Testing the textbook uncertainty estimate for a three-term power-law potential in three dimensions

(a) A particle in three dimensions has H = −∇² + V with V = r²/4 + 9r − 10/r (ħ²/2m = 1). E₀ is its lowest energy with angular momentum ℓ = 1. The kinetic energy here is at least (25/4)/⟨r²⟩. Let C be the minimum over s > 0 of F = 25/(4s²) + V(s). Prove or refute the claim E₀ ≥ C.
(b) E₀ is its lowest energy with angular momentum ℓ = 2. The kinetic energy here is at least (49/4)/⟨r²⟩. Let C be the minimum over s > 0 of F = 49/(4s²) + V(s). The rest is as in (a).
(c) E₀ is its lowest energy with angular momentum ℓ = 3. The kinetic energy here is at least (81/4)/⟨r²⟩. Let C be the minimum over s > 0 of F = 81/(4s²) + V(s). The rest is as in (a).

Bounds, including those on C, are rounded outwards (lower ones down, upper ones up). Gaps and percentages come from the rounded numbers as printed.

(a) Writing ψ = rYf(r), with Y a spherical harmonic, makes f a radial function in 5 dimensions, with ∇²f = f″ + 4f′/r and weight r⁴.

Jensen's inequality would settle it if V were convex in r², but 9r and −10/r are concave in it. Here F = s²/4 + 9s − 10/s + 25/(4s²), and
  s²(F − 23/5) = s⁴/4 + 9s³ − 23s²/5 − 10s + 25/4 = (s − 4/5)²(s²/4 + 47s/5 + 157/25) + 4(s − 373/500)² + 74/15625 ≥ 0
while F(3/4) = 9/64 + 27/4 − 40/3 + 100/9 = 2689/576 < 4.67. So C is at most that, and at least 23/5 = 4.6.

The state f = e^(−ar) has ⟨rⁿ⁺¹⟩/⟨rⁿ⟩ = (n + 5)/(2a), and kinetic energy a². So ⟨H⟩ = a² + 15/(8a²) + 45/(2a) − 5a, which has a minimum near a = 3.48, and a = 7/2 gives E₀ ≤ 49/4 + 15/98 + 45/7 − 35/2 = 261/196 < 1.34. That is less than C, so the claim is false.

A valid lower bound. For real W(r), integrating ‖f′ + Wf‖² by parts gives H = A†A + U, with A = d/dr + W and U = V + div W − W², where div W = W′ + 4W/r (it is enough to treat f that vanish near r = 0). As A†A ≥ 0, E₀ ≥ inf U, and a number lies under U if the difference can be written with no negative term. With W = br + a, U = (1/4 − b²)r² + (9 − 2ab)r + 5b − a² + (4a − 10)/r, and inf U is largest near a = 3.04 and b = 0.501. For W = r/2 + 3,
  div W = 5/2 + 12/r and W² = r²/4 + 3r + 9
  U = 6r − 13/2 + 2/r
  r(U − 2/5) = 6r² − 69r/10 + 2 = 6(r − 23/40)² + 13/800 ≥ 0
so E₀ ≥ 2/5 = 0.4.

So 0.40 ≤ E₀ ≤ 1.34, a gap of 7.9% of the kinetic energy (11.9). Numerically (uncertified) E₀ ≈ 1.183. On the same scale the lower bound misses it by 6.6%, and the upper by 1.3%. C ≈ 4.622 lies above the numerical E₀ by 29% of that scale.

(b) Writing ψ = r²Yf(r), with Y a spherical harmonic, makes f a radial function in 7 dimensions, with ∇²f = f″ + 6f′/r and weight r⁶.

Jensen's inequality would settle it if V were convex in r², but 9r and −10/r are concave in it. Here F = s²/4 + 9s − 10/s + 49/(4s²), and
  s²(F − 179/16) = s⁴/4 + 9s³ − 179s²/16 − 10s + 49/4 = (s − 9/8)²(s²/4 + 153s/16 + 2307/256) + (s − 935/1024)² + 11343/1048576 ≥ 0
while F(6/5) = 9/25 + 54/5 − 25/3 + 1225/144 = 40801/3600 < 11.34. So C is at most that, and at least 179/16 > 11.18.

Take f = φ = r e^(−4r), so that f′/φ = 1/r − 4. Averaging over the normalized φ², ⟨rⁿ⁺¹⟩/⟨rⁿ⟩ = (n + 9)/8, so ⟨1/r²⟩ = 8/7, ⟨1/r⟩ = 1, ⟨r⟩ = 9/8 and ⟨r²⟩ = 45/32. Then
  kinetic = ⟨16 − 8/r + 1/r²⟩ = 16 − 8 + 8/7 = 64/7
  potential = ⟨r²/4 + 9r − 10/r⟩ = 45/128 + 81/8 − 10 = 61/128
and E₀ ≤ 64/7 + 61/128 = 8619/896 < 9.62. That is less than C, so the claim is false.

A valid lower bound. For real W(r), integrating ‖f′ + Wf‖² by parts gives H = A†A + U, with A = d/dr + W and U = V + div W − W², where div W = W′ + 6W/r (it is enough to treat f that vanish near r = 0). With W = br + a, U = (1/4 − b²)r² + (9 − 2ab)r + 7b − a² + (6a − 10)/r, and inf U is largest near a = 2.64 and b = 0.501. For W = r/2 + 5/2,
  div W = 7/2 + 15/r and W² = r²/4 + 5r/2 + 25/4
  U = 13r/2 − 11/4 + 5/r
  r(U − 69/8) = 13r²/2 − 91r/8 + 5 = (13/2)(r − 7/8)² + 3/128 ≥ 0
so E₀ ≥ 69/8 > 8.62.

So 8.62 ≤ E₀ ≤ 9.62, a gap of 9.6% of the kinetic energy (10.4). Numerically (uncertified) E₀ ≈ 9.502. On the same scale the lower bound misses it by 8.5%, and the upper by 1.1%. C ≈ 11.231 lies above the numerical E₀ by 17% of that scale.

(c) Writing ψ = r³Yf(r), with Y a spherical harmonic, makes f a radial function in 9 dimensions, with ∇²f = f″ + 8f′/r and weight r⁸.

Jensen's inequality would settle it if V were convex in r², but 9r and −10/r are concave in it. Here F = s²/4 + 9s − 10/s + 81/(4s²), and
  s²(F − 81/5) = s⁴/4 + 9s³ − 81s²/5 − 10s + 81/4 = (s − 7/5)²(s²/4 + 6625s/686 + 2025/196) + 73s³/1715 + 47s²/2450 ≥ 0
while F(4/3) = 4/9 + 12 − 15/2 + 729/64 = 9409/576 < 16.34. So C is at most that, and at least 81/5 = 16.2.

Take f = φ = r² e^(−5r), so that f′/φ = 2/r − 5. Averaging over the normalized φ², ⟨rⁿ⁺¹⟩/⟨rⁿ⟩ = (n + 13)/10, so ⟨1/r²⟩ = 25/33, ⟨1/r⟩ = 5/6, ⟨r⟩ = 13/10 and ⟨r²⟩ = 91/50. Then
  kinetic = ⟨25 − 20/r + 4/r²⟩ = 25 − 50/3 + 100/33 = 125/11
  potential = ⟨r²/4 + 9r − 10/r⟩ = 91/200 + 117/10 − 25/3 = 2293/600
and E₀ ≤ 125/11 + 2293/600 = 100223/6600 < 15.19. That is less than C, so the claim is false.

A valid lower bound. For real W(r), integrating ‖f′ + Wf‖² by parts gives H = A†A + U, with A = d/dr + W and U = V + div W − W², where div W = W′ + 8W/r (it is enough to treat f that vanish near r = 0). With W = br + a, U = (1/4 − b²)r² + (9 − 2ab)r + 9b − a² + (8a − 10)/r, and inf U is largest near a = 2.54 and b = 0.501. For W = r/2 + 5/2,
  div W = 9/2 + 20/r and W² = r²/4 + 5r/2 + 25/4
  U = 13r/2 − 7/4 + 10/r
  r(U − 43/3) = 13r²/2 − 193r/12 + 10 = (13/2)(r − 193/156)² + 191/3744 ≥ 0
so E₀ ≥ 43/3 > 14.33.

So 14.33 ≤ E₀ ≤ 15.19, a gap of 8.1% of the kinetic energy (10.6). Numerically (uncertified) E₀ ≈ 15.125. On the same scale the lower bound misses it by 7.5%, and the upper by 0.61%. C ≈ 16.279 lies above the numerical E₀ by 11% of that scale.